Diamagnetism and the Landau bound combined

(a) A particle in the plane has H = Π² + V, where Π = p − A and ħ = 2m = 1. The field curl A is B = 2r² + 2, and V = r⁶/2. Enclose its lowest energy E₀ over all angular momenta.
(b) As in (a), with V = 3r⁶.
(c) As in (a), with V = 4r⁶.

Bounds are rounded outwards (lower ones down, upper ones up). Gaps and percentages come from the rounded numbers as printed.

(a) As [Π₁, Π₂] = iB, Π² − B is a square. By the diamagnetic inequality also Π² ≥ div W − W² for any radial field W, with div W = W′ + W/r. Mixing them in shares θ and 1 − θ gives H ≥ U = V + θB + (1 − θ)(div W − W²).

θ = 1 has U = r⁶/2 + 2r² + 2, and so E₀ ≥ 2.

θ = 0 with W = r³/2 + r has
  U = r⁶/2 + (−r⁶/4 − r⁴ + r² + 2) = r⁶/4 − r⁴ + r² + 2
  U − 2 = r⁶/4 − r⁴ + r² = (1/4)r²(r² − 2)² ≥ 0
so E₀ ≥ 2.

θ = 2/3 with W = r³/2 + 9r/4 has
  U = r⁶/2 + (2/3)(2r² + 2) + (1/3)(−r⁶/4 − 9r⁴/4 − 49r²/16 + 9/2) = 5r⁶/12 − 3r⁴/4 + 5r²/16 + 17/6
  U − 14/5 = 5r⁶/12 − 3r⁴/4 + 5r²/16 + 1/30 = (r² − 1)²(5r²/12 + 1/192) + (5/64)(r² − 3/5)² ≥ 0
so E₀ ≥ 14/5 = 2.8.

Upper bound. Take A azimuthal, of size r³/2 + r. Radial states see the potential 3r⁶/4 + r⁴ + r². Take ψ = (1 + 2r²/3)φ with φ = e^(−3r²/2), so that ψ′/φ = −2r³ − 5r/3. Averaging over the normalized φ², ⟨rⁿ⁺²⟩/⟨rⁿ⟩ = (n + 2)/6, so ⟨r²⟩ = 1/3, ⟨r⁴⟩ = 2/9, ⟨r⁶⟩ = 2/9, ⟨r⁸⟩ = 8/27 and ⟨r¹⁰⟩ = 40/81. Then
  norm = ⟨4r⁴/9 + 4r²/3 + 1⟩ = 8/81 + 4/9 + 1 = 125/81
  kinetic = ⟨4r⁶ + 20r⁴/3 + 25r²/9⟩ = 8/9 + 40/27 + 25/27 = 89/27
  potential = ⟨r¹⁰/3 + 13r⁸/9 + 91r⁶/36 + 7r⁴/3 + r²⟩ = 40/243 + 104/243 + 91/162 + 14/27 + 1/3 = 325/162
and E₀ ≤ (89/27 + 325/162)/(125/81) = 859/250 = 3.436.

So 2.800 ≤ E₀ ≤ 3.436, a gap of 20% of ⟨Π²⟩ (3.19). Numerically (uncertified) E₀ ≈ 3.4092. On the same scale the lower bounds 2.000, 2.000 and 2.800 miss it by 44%, 44% and 19%, and the upper by 0.84%.

(b) θ = 1 has U = 3r⁶ + 2r² + 2, and so E₀ ≥ 2.

θ = 0 with W = r³ + 5r/3 has
  U = 3r⁶ + (−r⁶ − 10r⁴/3 + 11r²/9 + 10/3) = 2r⁶ − 10r⁴/3 + 11r²/9 + 10/3
  U − 19/6 = 2r⁶ − 10r⁴/3 + 11r²/9 + 1/6 = 2r²(r² − 7/8)² + (1/6)(r² − 1)² + 7r²/288 ≥ 0
so E₀ ≥ 19/6 > 3.166.

θ = 1/4 with W = 7r³/6 + 11r/6 has
  U = 3r⁶ + (1/4)(2r² + 2) + (3/4)(−49r⁶/36 − 77r⁴/18 + 47r²/36 + 11/3) = 95r⁶/48 − 77r⁴/24 + 71r²/48 + 13/4
  U − 13/4 = 95r⁶/48 − 77r⁴/24 + 71r²/48 = (95/48)r²(r² − 77/95)² + 17r²/95 ≥ 0
so E₀ ≥ 13/4 = 3.25.

Upper bound. Take A azimuthal, of size r³/2 + r. Radial states see the potential 13r⁶/4 + r⁴ + r². Take ψ = (1 + r²)φ with φ = e^(−2r²), so that ψ′/φ = −4r³ − 2r. Averaging over the normalized φ², ⟨rⁿ⁺²⟩/⟨rⁿ⟩ = (n + 2)/8, so ⟨r²⟩ = 1/4, ⟨r⁴⟩ = 1/8, ⟨r⁶⟩ = 3/32, ⟨r⁸⟩ = 3/32 and ⟨r¹⁰⟩ = 15/128. Then
  norm = ⟨r⁴ + 2r² + 1⟩ = 1/8 + 1/2 + 1 = 13/8
  kinetic = ⟨16r⁶ + 16r⁴ + 4r²⟩ = 3/2 + 2 + 1 = 9/2
  potential = ⟨13r¹⁰/4 + 15r⁸/2 + 25r⁶/4 + 3r⁴ + r²⟩ = 195/512 + 45/64 + 75/128 + 3/8 + 1/4 = 1175/512
and E₀ ≤ (9/2 + 1175/512)/(13/8) = 3479/832 < 4.182.

So 3.250 ≤ E₀ ≤ 4.182, a gap of 27% of ⟨Π²⟩ (3.51). Numerically (uncertified) E₀ ≈ 4.1383. On the same scale the lower bounds 2.000, 3.166 and 3.250 miss it by 61%, 28% and 25%, and the upper by 1.2%.

(c) θ = 1 has U = 4r⁶ + 2r² + 2, and so E₀ ≥ 2.

θ = 0 with W = 5r³/4 + 7r/4 has
  U = 4r⁶ + (−25r⁶/16 − 35r⁴/8 + 31r²/16 + 7/2) = 39r⁶/16 − 35r⁴/8 + 31r²/16 + 7/2
  U − 69/20 = 39r⁶/16 − 35r⁴/8 + 31r²/16 + 1/20 = (39/16)r²(r² − 9/10)² + (1/80)(r² − 2)² + 21r²/1600 ≥ 0
so E₀ ≥ 69/20 = 3.45.

θ = 1/4 with W = 4r³/3 + 2r has
  U = 4r⁶ + (1/4)(2r² + 2) + (3/4)(−16r⁶/9 − 16r⁴/3 + 4r²/3 + 4) = 8r⁶/3 − 4r⁴ + 3r²/2 + 7/2
  U − 7/2 = 8r⁶/3 − 4r⁴ + 3r²/2 = (8/3)r²(r² − 3/4)² ≥ 0
so E₀ ≥ 7/2 = 3.5.

Upper bound. Take A azimuthal, of size r³/2 + r. Radial states see the potential 17r⁶/4 + r⁴ + r². Take ψ = (1 + 2r²)φ with φ = e^(−5r²/2), so that ψ′/φ = −10r³ − r. Averaging over the normalized φ², ⟨rⁿ⁺²⟩/⟨rⁿ⟩ = (n + 2)/10, so ⟨r²⟩ = 1/5, ⟨r⁴⟩ = 2/25, ⟨r⁶⟩ = 6/125, ⟨r⁸⟩ = 24/625 and ⟨r¹⁰⟩ = 24/625. Then
  norm = ⟨4r⁴ + 4r² + 1⟩ = 8/25 + 4/5 + 1 = 53/25
  kinetic = ⟨100r⁶ + 20r⁴ + r²⟩ = 24/5 + 8/5 + 1/5 = 33/5
  potential = ⟨17r¹⁰ + 21r⁸ + 49r⁶/4 + 5r⁴ + r²⟩ = 408/625 + 504/625 + 147/250 + 2/5 + 1/5 = 3309/1250
and E₀ ≤ (33/5 + 3309/1250)/(53/25) = 11559/2650 < 4.362.

So 3.500 ≤ E₀ ≤ 4.362, a gap of 24% of ⟨Π²⟩ (3.62). Numerically (uncertified) E₀ ≈ 4.3303. On the same scale the lower bounds 2.000, 3.450 and 3.500 miss it by 64%, 24% and 23%, and the upper by 0.88%.